³²P in the s1/2–d3/2–f7/2 shell model with a contact force, spin 0

³²P is modelled as one proton and three neutrons outside an inert ²⁸Si core, in the finite basis of the orbits 1s1/2, 0d3/2 and 0f7/2 at ε = 0, 1.3 and 3.6 MeV. They interact only through the contact force −C b³ δ(r₁ − r₂), for oscillator orbitals of length b, with C = 80 MeV for pairs of isospin 0 and 50 MeV for isospin 1. Bound E, the lowest of the 21 levels with spin I = 0 and either parity.

Bounds are rounded outwards (lower ones down, upper ones up). Gaps come from the printed numbers.

Some diagonal elements of the interaction V, in MeV:
d3/2–d3/2, J = 0…3: −1.67, −1.60, −0.33, −1.60
d3/2–f7/2, J = 2…5: −3.59, −1.20, −0.80, −1.52 (T = 0) and 0, −0.25, 0, −0.79 (T = 1)
f7/2–f7/2, J = 0…7: −2.43, −2.04, −0.58, −0.96, −0.28, −0.91, −0.14, −1.59
Between J = 0 pairs in s1/2, d3/2, f7/2, V ≈ [−2.03, −0.70, −0.89; −0.70, −1.67, −1.85; −0.89, −1.85, −2.43].

Average over all determinants of protons (s1/2)¹, neutrons (s1/2)² (d3/2)¹. Pair counts times means of the unrounded V, isospin 0 then 1, are 1.5·(−3.254) + 1.5·(−2.034) for s1/2–s1/2 and 0.5·(−1.191) + 2.5·(−0.248) for s1/2–d3/2. With Σε = 1.3, this centroid, taken without regard to spin, is −7.85.

H is the sum over 6 pairs of V + (ε₁ + ε₂)/3, whose lowest eigenvalues, with their (J, T), are at least −3.841 (1⁺, 0), −3.293 (0⁺, 1), −2.163 (1⁺, 0) and −1.959 (2⁻, 0). So E ≥ 6·(−3.841) ≥ −23.05. By Yang's bound one pair state holds at most 4·26/(2·28) = 13/7 pairs, so filling the multiplets gives E ≥ (39/7)·(−3.841) + (3/7)·(−3.293) ≥ −22.82.

Minimizing ⟨H⟩ over two-body density matrices that obey necessary conditions gives a lower bound. Coupled to good angular momentum, the matrix has 47 entries, with ⟨I²⟩ = 0 and ⟨T²⟩ ≥ 2. D, Q and G require ⟨O†O⟩ ≥ 0 for O = aa, a†a† and a†a, and T1 and T2 require ⟨O†O + OO†⟩ ≥ 0 for a†a†a† and a†a†a, in blocks labelled by the rank, parity and isospin of O. Where a row's optimum clearly violates a block not yet imposed, one is named. The last row gives up isospin averaging, to fix exactly Z = 1 valence proton.
conditions | blocks, largest size | E ≥ | gap | violated eigenvalue | time
D | 18, 4 | −17.93 | 283% | G(1⁺, 0): −0.48 | 30 ms
DQ | 36, 4 | −17.93 | 283% | G(1⁺, 0): −0.48 | 50 ms
DG | 42, 5 | −12.58 | 165% | T2(3/2⁺, 1/2): −0.020 | 80 ms
DQG | 60, 5 | −12.58 | 165% | T2(3/2⁺, 1/2): −0.020 | 0.1 s
+T1 | 93, 13 | −12.58 | 165% | T2(3/2⁺, 1/2): −0.020 | 0.2 s
+T2 | 132, 38 | −12.38 | 160% | – | 0.8 s
+sharp Z | 144, 76 | −8.76 | 80% | – | 7 s
From above, diagonalization in the better parity sector (292 states, 0.1 s) gives −5.14. So −8.76 ≤ E ≤ −5.14 MeV, with the lower bound from the +sharp Z row, whose own certificate isn't printed. Gaps to that upper bound are shares of 4.52 MeV, the depth of V's lowest eigenvalue.

In the trial state, the DQG certificate's squares make up its gap of 7.44 MeV (D 64%, G 36%). Of its 24 G blocks, these matter most. Listed, from unrounded values, are the lowest eigenvalue at the DQ optimum, the MeV lost if the block is dropped, its squares' value in the trial state, and the main transitions in its leading square (where that is well determined).
block | eigenvalue | loss | value | transitions
(1⁺, 0) | −0.48 | 2.0 | 0.26 | –
(2⁺, 0) | −0.29 | 0.46 | 1.77 | 93% d3/2→s1/2, 7% s1/2→d3/2
(3⁻, 0) | −0.08 | 0.37 | 0.46 | 93% f7/2→s1/2, 4% f7/2→d3/2
(2⁻, 0) | −0.03 | 0.096 | 0.06 | 88% f7/2→d3/2, 12% d3/2→f7/2
(3⁺, 0) | −0.12 | 0.081 | 0.02 | 100% f7/2→f7/2
(5⁻, 0) | −0.05 | 0.027 | 0.05 | 87% f7/2→d3/2, 13% d3/2→f7/2
(4⁻, 0) | −0.04 | 0.019 | 0.03 | 89% f7/2→d3/2, 9% d3/2→f7/2

The orbits' occupations (uncertified), and the number of pairs in the fullest J = 0 isotriplet:
optimum | s1/2 | d3/2 | f7/2 | pairs
DQ | 2.77 | 0.65 | 0.57 | 4.00
DQG | 2.96 | 0.78 | 0.26 | 2.31
+T1 | 2.96 | 0.78 | 0.26 | 2.31
+T2 | 3.07 | 0.72 | 0.21 | 2.32
diagonalization | 1.91 | 1.82 | 0.27 | 0.93

The lowest level of each of these spins, with the same H, has these two lower bounds and upper bound:
I | DQG | +T2, proton number fixed exactly | E ≤
0 | −12.58 | −8.76 | −5.14
1 | −12.50 | −8.95 | −8.53
2 | −12.22 | −8.58 | −8.19
3 | −11.74 | −7.92 | −5.81
4 | −11.03 | −6.97 | −6.02
5 | −9.86 | −5.76 | −2.12
6 | −8.26 | −4.30 | −1.26
These figures can't order I = 0 or 2 against I = 1. Above the I = 1 level, I = 4 lies at 1.56 to 2.93, I = 3 lies at 0.61 to 3.14 and I = 5 lies at 2.77 to 6.83 MeV, and I = 6 lies above it too.